Free energy of the spin-½ Kitaev–Heisenberg model on the hyperoctagon lattice at T = 4

The infinite hyperoctagon lattice has sites A, B, C and D in each cell (x,y,z). With a bare letter meaning cell 0, the bonds of type 1 are the translates of A–B and C–D(0,1,0); those of type 2 are the translates of A–C(1,0,0) and B–D; those of type 3 are the translates of A–D(0,0,−1) and B–C. Each site has Pauli matrices X, Y, Z, and H is the sum of −2 XᵢXⱼ + YᵢYⱼ + ZᵢZⱼ over bonds of type 1, XᵢXⱼ − 2 YᵢYⱼ + ZᵢZⱼ over bonds of type 2 and XᵢXⱼ + YᵢYⱼ − 2 ZᵢZⱼ over bonds of type 3. Bound f = −T ln tr e^(−H/T) per site.

Bounds are rounded outwards (lower ones down, upper ones up). Gaps and their scale Δ come from the printed numbers, and Δ is rounded up.

Cover the lattice with copies of a tile of N sites. The product of their Gibbs states gives Nf ≤ −T ln tr e^(−H_tile/T) + ⟨cut bonds⟩ (Gibbs–Bogoliubov). For a lower bound, put bonds related by H's symmetries in one class, and divide each coupling in the tile by the share of its class that the tiles keep. H is then the mean of that tiling's symmetric images, and as f is concave in H, Nf is at least the scaled tile's free energy.

The tile 1 = A, 2 = B, 3 = C, 4 = D has these levels.
even number of ↓: −2 − √6, −3√2 (×2), 2 − √22, −2 + √6, 3√2 (×2), 2 + √22
odd number of ↓: −2 − √6 (×2), 2 − √22 (×2), −2 + √6 (×2), 2 + √22 (×2)
The trace is 3e^(1.11237) + 2e^(1.0607) + 3e^(0.6726) + 3e^(−0.1124) + 2e^(−1.061) + 3e^(−1.673) ≈ 24.716, and the cut bonds average zero, so f ≤ −3.2074. Scaling 1–2, 2–3, 2–4 by 2 makes the trace 3e^(2.224745) + 2e^(2.12132) + 3e^(1.34521) + 3e^(−0.22474) + 2e^(−2.1213) + 3e^(−3.345) ≈ 58.696, so f ≥ −4.0724.

These are the bounds from the most compact tiles found, with times that leave out that search.
N | bonds kept | f ≥ | f ≤ | time
4 | 3 of 6 | −4.0724 | −3.2074 | 0.02 s
8 | 7 of 12 | −3.9660 | −3.2764 | 0.03 s

Now order the sites by z, then y, then x, then letter. Give each a shield, a few earlier sites, and let h be its bonds to earlier sites. By strong subadditivity, f is at least the mean over sites of ⟨h⟩ − T[S(site and shield) − S(shield)]. Each term alone is at least −T ln λmax(R), where R is e^(−h/T) traced over the site.
A has the earlier neighbour D(0,0,−1), and R = 2.333. Its shield then grows by C(0,−1,0), A(−1,0,0), C(1,−1,0).
B has the earlier neighbour A, and R = 2.333. Its shield then grows by C(0,−1,0), A(−1,0,0), D(0,1,−1).
C has the earlier neighbours B, A(−1,0,0), and R has eigenvalues 2.150, 2.791 (×2), 3.049. Its shield then grows by D(0,1,−1), D(−1,1,−1).
D has the earlier neighbours B, C(0,−1,0), and R has eigenvalues 2.150, 2.791 (×2), 3.049. Its shield then grows by D(−1,0,0), D(−1,−1,0).
So −ln(2.333 × 2.333 × 3.049 × 3.049) gives f ≥ −3.93. The Markov entropy decomposition instead minimizes that mean over density matrices that agree wherever their images under H's symmetries overlap, with shields grown to k sites. Its gap to the best tiling's f ≤ −3.2764 is given relative to Δ = 0.903, the most that the best lower bound lets f lie below −T ln 2.
k | unknown averages | f ≥ | gap/Δ | time
1 | 4 | −3.7574 | 53% | 0.09 s
2 | 10 | −3.6902 | 46% | 0.09 s
3 | 101 | −3.6753 | 44% | 0.3 s
4 | 440 | −3.6749 | 44% | 1 s

These are some uncertified averages in the density matrices that attain those bounds, with a dash where none of them holds the sites.
average | k = 1 | k = 2 | k = 4
⟨XX⟩ on A, B | 0.378 | 0.395 | 0.392
⟨YY⟩ on A, B | −0.186 | −0.144 | −0.133
⟨XX⟩ on A, C(0,−1,0) | – | −0.083 | −0.032
⟨XX⟩ on D(0,0,−1), C(0,−1,0) | – | 0.145 | 0.010
⟨XX⟩ on B, C(0,−1,0) | −0.321 | −0.139 | −0.080
⟨XX⟩ on B, A(−1,0,0) | 0.205 | 0.077 | 0.037

With translations as the only lattice symmetry, k = 3 gives −3.6810. For comparison, the high-temperature series −T ln 2 − (9/2)T⁻¹ + 3T⁻² + (63/4)T⁻³ is no bound. It is set beside the bounds on f here.
T | k = 3 ≥ | tiles ≤ | series
16 | −11.360 | −11.246 | −11.356
8 | −6.055 | −5.837 | −6.030
4 | −3.676 | −3.276 | −3.464
2 | −2.787 | −2.135 | −0.918
1 | −2.512 | −1.648 | 13.557